Stability against breakup of charges (+2, −1, +2, −1, −1) of masses (5, 1.5, 1, 1, 1) in a plane

Five point charges move in a continuous plane, with H = Σ pᵢ²/2mᵢ + Σᵢ<ⱼ qᵢqⱼ/rᵢⱼ and ħ = 1. Particles 1 to 5 have charges +2, −1, +2, −1, −1 and masses 5, 1.5, 1, 1, 1. E is the bottom of the spectrum, at zero total momentum, with identical particles symmetric in space. Labels such as 12 name groups of particles. Is there a bound state, and by how much?

All bounds are rounded outwards (lower ones down, upper ones up), with T and the required −V rounded up. Percentages come from the printed numbers and, except the first trial function's, are rounded down.

By the HVZ theorem the continuum starts at the lowest breakup into two fragments. A trial energy proves binding only against lower bounds on those. A fragment with no attraction counts as 0, and a pair with attraction −g/r and ν = 1/mᵢ + 1/mⱼ has −2g²/ν. Triples are bounded below by a verified local energy (Barta) or by their pairs, and quadruples by a splitting into triples. Upper bounds come from Gaussians or from their own breakups. Rounded outwards:
12: g = 2, ν = 13/15, energy [−9.2308, −9.2307]
14, 15: g = 2, ν = 1.2, energy [−6.6667, −6.6666]
23: g = 2, ν = 5/3, energy −4.8
34, 35: g = 2, ν = 2, energy −4
123: [−9.2440, −9.2307], not shown to be below its pair 12
124, 125: [−11.9957, −11.9394], at least 29% below its pair 12
134, 135: [−6.6794, −6.6666], not shown to be below its pair 14
145: [−9.9120, −9.8803], at least 48% below its pair 14
234, 235: [−6.7344, −6.7031], at least 39% below its pair 23
345: [−6.0567, −6.0335], at least 50% below its pair 34
1234, 1235: [−14.1548, −13.2307]
1245: [−12.9724, −12.4346]
1345: [−12.0635, −10.6666]
2345: [−7.6012, −7.0857]

The breakups, up to symmetry, are:
fragments | their charges | energy
124 + 35 | 0, +1 | [−15.9957, −15.9394]
345 + 12 | 0, +1 | [−15.2875, −15.2642]
145 + 23 | 0, +1 | [−14.7120, −14.6803]
234 + 15 | 0, +1 | [−13.4011, −13.3697]
1234 + 5 | +2, −1 | [−14.1548, −13.2307]
1245 + 3 | −1, +2 | [−12.9724, −12.4346]
1345 + 2 | +2, −1 | [−12.0635, −10.6666]
123 + 45 | +3, −2 | [−9.2440, −9.2307]
2345 + 1 | −1, +2 | [−7.6012, −7.0857]
134 + 25 | +3, −2 | [−6.6794, −6.6666]
245 + 13 | −3, +4 | 0
The lowest is 124 + 35.

A first trial function is exp(−Σ aᵢⱼrᵢⱼ²), with a₁₂ = 8.4, a₁₄ = a₁₅ = 0.029, a₂₃ = 0.015, a₃₄ = a₃₅ = 1.1 and the rest zero. Its kinetic energy is Σaν ≈ (8.4 × 13/15 + 2 × 0.029 × 1.2 + 0.015 × 5/3 + 2 × 1.1 × 2) ≈ 11.77. Each ⟨1/r⟩ is √(2π/Ω), where Ω is the pair's resistance in a network of conductances aᵢⱼ: Ω₁₂ = 0.1189, Ω₁₃ = 13.99, Ω₁₄ = Ω₁₅ = 14.17, Ω₂₃ = 14.06, Ω₂₄ = Ω₂₅ = 14.24, Ω₃₄ = Ω₃₅ = 0.8950, Ω₄₅ = 1.771. The potential energy is −2 × 7.269 + 4 × 0.6702 − 4 × 0.6659 − 2 × 0.6685 + 2 × 0.6643 − 4 × 2.650 + 1.884 ≈ −23.25. The total, about −11.48, is 28% short of −15.9957.

Sums of such Gaussians, symmetrized and with every aᵢⱼ locally optimized as a random search adds terms, under a growing cap on their widths, give in ball arithmetic the upper bounds U. Margins are relative, and rounded down.
Gaussians | U | margin below −15.9957 | below −15.9394 (no proof) | seconds
1 | −12.22 | −23.7% | −23.4% | 0.06
4 | −14.78 | −7.61% | −7.28% | 0.3
12 | −16.68 | 4.27% | 4.64% | 0.7
35 | −17.2463 | 7.81% | 8.19% | 1.7
100 | −17.3781 | 8.64% | 9.02% | 6.5
300 | −17.4032 | 8.79% | 9.18% | 42

U first passes −15.9957 with 12 Gaussians. The system is bound, by at least 1.40. A separate splitting of H into triples gives E ≥ −22.530, so the binding energy is at most 6.60.

In the last trial state (⟨1/r⟩ is rounded so as to raise the energy, and ⟨r⟩ is uncertified):
pairs | qᵢqⱼ | ⟨1/r⟩ | ⟨r⟩ | ⟨r⟩ of the pair alone
12 | −2 | 7.4909 | 0.293 | 0.217
13 | +4 | 2.1015 | 0.668 | –
14, 15 | −2 | 4.3754 | 0.490 | 0.300
23 | −2 | 2.9626 | 0.630 | 0.417
24, 25 | +1 | 2.9499 | 0.572 | –
34, 35 | −2 | 3.2966 | 0.585 | 0.500
45 | +1 | 2.4835 | 0.661 | –
Its potential energy is thus V ≤ −34.805, and its kinetic energy is found to be T ≤ 11.929/m₁ + 7.9495/m₂ + 2.9792/m₃ + 3.3695/m₄ + 3.3695/m₅. For other masses the same state, best dilated, gives E ≤ −V²/(4T). That proves binding if it's below each breakup whose fragments don't have opposite charges, since a 1/r tail binds any that do. For a fragment of three or more, lighter particles keep the lower bound, and ones f times as heavy at worst multiply it by f. For example:
change | T | E ≤ | those breakups ≥ | verdict
m₁ × 0.8 | 18.001 | −16.823 | −15.996 (124 + 35) | bound
m₁ × 1.25 | 16.927 | −17.891 | −18.995 (124 + 35) | undecided
m₂ × 0.8 | 18.729 | −16.169 | −15.996 (124 + 35) | bound
m₂ × 1.25 | 16.344 | −18.529 | −18.995 (124 + 35) | undecided
m₃ × 0.8 | 18.149 | −16.686 | −15.552 (124 + 35) | bound
m₃ × 1.25 | 16.808 | −18.018 | −16.802 (12 + 345) | bound
m₄ × 0.8 | 18.247 | −16.597 | −15.996 (124 + 35) | bound
m₄ × 1.25 | 16.730 | −18.102 | −18.995 (124 + 35) | undecided
m₄ and m₅ × 0.8 | 19.089 | −15.865 | −15.552 (124 + 35) | bound
m₄ and m₅ × 1.25 | 16.056 | −18.861 | −19.440 (124 + 35) | undecided
At the original masses it's enough that −V ≥ 33.370 > √(4 × 17.404 × 15.9957). The repulsions add up to at most 16.79 and can only raise thresholds, so they could all be 8.5% stronger.